Moment bounds for a linear bridge between formally t₂g⁴ and t₂g⁵ ions

The cluster has eight orbitals and 13 electrons, with model parameters in eV:
- ions A and B: orbitals xz, yz and xy at ε = −14; U = 5, J = 0.8
- ligand L: orbitals x and y at ε = −8; U = 4, J = 0.8
Each atom has Σ εᵢnᵢ + U Σ nᵢ↑nᵢ↓, plus Kanamori's (U − 5J/2)nᵢnⱼ − 2J Sᵢ·Sⱼ + J(c†ᵢ↑c†ᵢ↓cⱼ↓cⱼ↑ + h.c.) for each pair of its orbitals. The hopping −t Σσ (c†ᵢσ cⱼσ + h.c.) has t = 0.5 for A(xz)–L(x), A(yz)–L(y), B(xz)–L(x) and B(yz)–L(y).

E(S) is this finite model's lowest energy with total spin S, measured from −88.4 eV, the rounded minimum without hopping. Do high-degree operators on single atoms or bilinears between atoms give the better lower bound?

Bounds are rounded outwards (lower ones down, upper ones up, after a tiny safety margin that can shift even round values). Gaps and percentages come from the printed numbers.

Writing n(s) for n electrons with spin s, the interacting atoms have these lowest energies at and near their fillings:
- A and B: 3(1/2) at −31.8; 3(3/2) at −34.2; 4(0) at −34.8; 4(1) at −36.4; 5(1/2) at −36; 6(0) at −33
- L: 2(0) at −12.8; 2(1) at −14.4; 3(1/2) at −16; 4(0) at −16

Without hopping, a lowest state has 4(1) on A, 4(0) on L and 5(1/2) on B, at −36.4 − 16 − 36. With it, numerical eigenvectors give E(1/2) ≤ −0.7744 and E(3/2) ≤ −0.7907. For certified lower bounds we minimize ⟨H⟩ over symmetric moments that make ⟨X†Y⟩ positive semidefinite for X and Y in one list for the whole cluster, in a state annihilated by Σnᵢ − 13, by the total Sᶻ − S and S⁺, and by operators that lead to an impossible sector. The list always has 1, c, c† and the bilinears within each atom.

One route adds the bilinears between atoms, which gives the D, Q and G conditions. The other makes each interacting atom's density matrix positive, and adds the spin-½ parts of its cubic operators c†cc and quintic ones c†c†ccc, with adjoints, in which just one orbital, a hopping one, appears an odd number of times. For example, with A's orbitals numbered in order, the commutator of c₁↑ with that atom's energy is −14c₁↑ + 5n₁↓c₁↑ + 2.6n₂↑c₁↑ + 3.4n₂↓c₁↑ − 0.8S⁻₂c₁↓ + 0.8c†₁↓c₂↓c₂↑ + 2.6n₃↑c₁↑ + 3.4n₃↓c₁↑ − 0.8S⁻₃c₁↓ + 0.8c†₁↓c₃↓c₃↑. Spin dressing adds Sᶻc↑ + S⁻c↓, with an ion's spin and another atom's hopping electron.

constraints | moments for each S | seconds | E(1/2) ≥ | E(3/2) ≥ | gap/|E(3/2)|
atomic density matrices | 135, 135 | 0.3 | −1.601 | −1.070 | 35%
those + cubic | 283, 283 | 1.1 | −1.206 | −0.941 | 19%
those + cubic + quintic | 1373, 1373 | 51 | −1.088 | −0.893 | 13%
DQG | 208, 208 | 0.4 | −1.076 | −1.018 | 29%
DQG + atomic density matrices | 249, 249 | 1.5 | −0.942 | −0.8836 | 12%
both routes | 1451, 1451 | 65 | −0.889 | −0.8288 | 4.8%
both + spin dressing | 1659, 1659 | 98 | −0.8682 | −0.8254 | 4.4%

For the quartet, which hopping takes down to −0.791 eV, DQG leaves 2.2 times the gap that the atomic route does. The trial states put the doublet 16.3 meV above the quartet, but the best bracket on E(1/2) is 93.8 meV wide, so the table doesn't prove that order. These are some uncertified optimal moments for S = 3/2, each rounded on its own, where a hop is Σσ (c†c + h.c.).

mean of | first row | with cubic | DQG | last row | trial state, symmetrized
electrons in A(xz) | 1.604 | 1.406 | 1.386 | 1.389 | 1.358
electrons in A(xy) | 1.655 | 1.915 | 1.836 | 1.943 | 2.000
electrons in L(x) | 1.636 | 1.773 | 1.893 | 1.778 | 1.785
spin squared on A | 0.920 | 1.091 | 1.205 | 1.102 | 1.112
hop A(xz)–L(x) | 0.680 | 0.568 | 0.367 | 0.531 | 0.521
spin product of A and B | 0.318 | 0.388 | 0.483 | 0.387 | 0.389

Scaling every hopping changes the comparison as follows.

S | factor | E(S) ≤ | with cubic | gap | DQG | gap
1/2 | 0.25 | −0.0882 | −0.1650 | 87% | −0.678 | 669%
1/2 | 0.5 | −0.2778 | −0.492 | 77% | −0.760 | 174%
1/2 | 2 | −2.0445 | −2.700 | 32% | −2.198 | 7.5%
1/2 | 4 | −5.2745 | −6.029 | 14% | −5.3436 | 1.3%
3/2 | 0.25 | −0.1006 | −0.1317 | 31% | −0.673 | 569%
3/2 | 0.5 | −0.3022 | −0.3843 | 27% | −0.742 | 146%
3/2 | 2 | −1.9147 | −2.115 | 10% | −1.9889 | 3.9%
3/2 | 4 | −4.4376 | −4.693 | 5.8% | −4.4698 | 0.73%